A relativistic kinetic energy with a quadratic-plus-quartic potential in three dimensions

(a) A particle in three dimensions has H = √(p² + M²) + V with M = 1 and V = 2r⁴ + r²/2 (ħ = c = 1). Enclose its lowest energy E₀.
(b) Enclose its lowest energy E₀ with angular momentum ℓ = 1. The rest is as in (a).

Bounds are rounded outwards (lower ones down, upper ones up), and Kato's constant is rounded down. Gaps and percentages come from the rounded numbers as printed.

(a) As e^(−t|p|) preserves positivity, Barta's |p| ≥ (|p|φ)/φ holds for φ > 0. On the Poisson kernel b(b² + r²)^(−2), and on its integral over b, |p| acts as −∂/∂b. By Cauchy–Schwarz, √(p² + M²) ≥ k|p| + M√(1 − k²) for 0 ≤ k ≤ 1.

Kato's inequality has the constant 2/π > 5/8 here, so |p| ≥ (5/8)/r. With k = 4/5 and U = V + (4/5)((5/8)/r),
  r(U − 6/5) = 2r⁵ + r³/2 − 6r/5 + 1/2 = (r − 1/2)²(2r³ + 2r² + 2r + 11/10) + (2/5)(r − 3/4)² ≥ 0
so E₀ ≥ 6/5 + 3/5 = 9/5 = 1.8.

φ = (1/4 + r²)^(−1) gives |p| ≥ 1/(1/4 + r²). With k = 4/5 and U = V + (4/5)(1/(1/4 + r²)),
  (4r² + 1)(U − 55/32) = 8r⁶ + 4r⁴ − 51r²/8 + 237/160 = (r² − 3/8)²(8r² + 10) + 3/40 ≥ 0
so E₀ ≥ 55/32 + 3/5 = 371/160 > 2.31.

φ = (1 + r²)^(−2) gives |p| ≥ (3 − r²)/(1 + r²). With k = 12/13 and U = V + (12/13)((3 − r²)/(1 + r²)),
  (r² + 1)(U − 459/208) = 2r⁶ + 5r⁴/2 − 547r²/208 + 9/16 = (r² − 3/8)²(2r² + 4) + 37r²/416 ≥ 0
so E₀ ≥ 459/208 + 5/13 = 539/208 > 2.59.

Upper bound. The state ψ = e^(−a²r²/2) has ⟨H⟩ ≤ √(3a²/2 + 1) + 15/(2a⁴) + 3/(4a²), by concavity of the root. That is least near a = 2.00, and a = 2 gives E₀ ≤ √7 + 15/32 + 3/16 = 21/32 + √7 < 3.31.

So 2.59 ≤ E₀ ≤ 3.31, a gap of 33% of the height above M + min V (2.15). Numerically (uncertified) E₀ ≈ 3.152. On the same scale the lower bounds 1.80, 2.31 and 2.59 miss it by 63%, 39% and 26%, and the upper by 7.3%.

(b) Writing ψ = rYf(r), with Y a spherical harmonic, makes f a radial function in 5 dimensions, on which |p| acts as it does there. On the Poisson kernel b(b² + r²)^(−3), and on its integral over b, |p| acts as −∂/∂b.

Kato's inequality has the constant π/2 > 25/16 here, so |p| ≥ (25/16)/r. With k = 12/13 and U = V + (12/13)((25/16)/r),
  r(U − 11/4) = 2r⁵ + r³/2 − 11r/4 + 75/52 = (r − 2/3)²(2r³ + 8r²/3 + 19r/6 + 5141/1776) + (2275/15984)(r − 68/65)² ≥ 0
so E₀ ≥ 11/4 + 5/13 = 163/52 > 3.13.

φ = (4/9 + r²)^(−2) gives |p| ≥ (8/3)/(4/9 + r²). With k = 12/13 and U = V + (12/13)((8/3)/(4/9 + r²)),
  (9r² + 4)(U − 10/3) = 18r⁶ + 25r⁴/2 − 28r² + 344/39 = (r² − 1/2)²(18r² + 45/2) + 8(r² − 5/8)² + 11/156 ≥ 0
so E₀ ≥ 10/3 + 5/13 = 145/39 > 3.71.

φ = (1 + r²)^(−3) gives |p| ≥ (5 − r²)/(1 + r²). With k = 24/25 and U = V + (24/25)((5 − r²)/(1 + r²)),
  (r² + 1)(U − 29/8) = 2r⁶ + 5r⁴/2 − 817r²/200 + 47/40 = 2r²(r² − 11/20)² + (47/10)(r² − 1/2)² + r²/100 ≥ 0
so E₀ ≥ 29/8 + 7/25 = 781/200 > 3.90.

Upper bound. The state f = e^(−a²r²/2) has ⟨H⟩ ≤ √(5a²/2 + 1) + 35/(2a⁴) + 5/(4a²), by concavity of the root. That is least near a = 2.22, and a = 7/3 gives E₀ ≤ √526/6 + 405/686 + 45/196 < 4.65.

So 3.90 ≤ E₀ ≤ 4.65, a gap of 22% of the height above M + min V (3.47). Numerically (uncertified) E₀ ≈ 4.470. On the same scale the lower bounds 3.13, 3.71 and 3.90 miss it by 39%, 22% and 16%, and the upper by 5.2%.